Delsarte–Yudin bounds for 12 particles on the sphere S⁴ with the attractive–repulsive power law r⁴ − 8r

N = 12 classical particles lie on the unit sphere in ℝ⁵, and r is the chord between two. The energy E sums r⁴ − 8r over all 66 pairs, and E₀ is its minimum. Particles may coincide.

Bounds are rounded outwards (lower ones down, upper ones up). Gaps and the slack on the trial come from the printed bounds, and shares of the slack are rounded so that they add up.

Write r⁴ − 8r as f(t), with t = x·y = 1 − r²/2. The zonal polynomials of S⁴ are P₁ = t, P₂ = (5t² − 1)/4, P₃ = (7t³ − 3t)/4, P₄ = (21t⁴ − 14t² + 1)/8, P₅ = (33t⁵ − 30t³ + 5t)/8, … By the addition theorem, each structure factor S_k = 1 + (1/6) Σ_pairs P_k(t) is a sum of squares. For h = Σ c_k P_k,
E = 72 c₀ − 6 h(1) + Σ_pairs (f − h) + 6 Σ_(k≥1) c_k S_k,
so E₀ ≥ 72 c₀ − 6 h(1) if h ≤ f and c₁, c₂, … ≥ 0. Numerically f = −6.17 − 1.90 P₁ + 4.75 P₂ + 0.767 P₃ + 0.469 P₄ + 0.319 P₅ + 0.233 P₆ + … The negative P₁ term rules out h = f.

Linear programs find h, and interval arithmetic proves h ≤ f. The dual optimum (uncertified) gives a particle w partners at each contact point t, and its first negative S_k shows the least degree worth trying next.
degree | t (w) with w ≥ 0.01 | f(t) | lower bound | next S_k ≤ −0.002 (k ≤ 20) | seconds
1 | 0.206 (11) | −7.56 | −499.0 | S₂ = −1.2 | 0.02
2 | 0.357 (11) | −7.418 | −489.7 | S₃ = −1.1 | 0.04
3 | 0.195 (8.9), 0.705 (2.1) | −7.559, −5.797 | −476.3 | – | 0.05

The best of 300 descents has, numerically, the same distances around every particle. Its pairs lie at t = −0.149 (×12), 0.014 (×12), 0.346 (×6), 0.505 (×12), 0.508 (×24), where f = −6.848, −7.344, −7.439, −6.978, −6.967 (at the unrounded t). Its S_k start 4.1, 0.38, 0.092, 0.47, 0.73, 1.2. Its verified energy gives −476.3 ≤ E₀ ≤ −465.8. Random positions average −407.3, so the correlation energy (the amount that the upper bound saves) is 58.5. Relative to the correlation energy, the gap is 57% at degree 1, 41% at 2 and 18% at 3.

A short certificate is exactly
h = −6.813 + 2.23 P₂ + 2.22 P₃,
with h ≤ f proved on 14 subintervals. It has h(1) = −2.363 against f(1) = 0, so E₀ ≥ −476.4. Its slack on the trial is 10.6. From unrounded values, the S_k supply 60.8% of that, including S₂ (49.1%) and S₃ (11.7%). The table shares out the rest, assigning the trial's pairs to the nearest local minimum of f − h.
t | P₂, P₃ | f | h | pairs | share of slack
0.195 | −0.202, −0.133 | −7.559 | −7.560 | 30 | 32.2%
0.706 | 0.373, 0.086 | −5.789 | −5.789 | 36 | 7.0%

The same h gives E₀ ≥ −3.4065N² + 1.1815N for every N.
N | lower | upper
10 | −328.84 | −320.92
11 | −399.19 | −389.96
12 | −476.4 | −465.8
13 | −560.4 | −548.2
14 | −651.2 | −637.4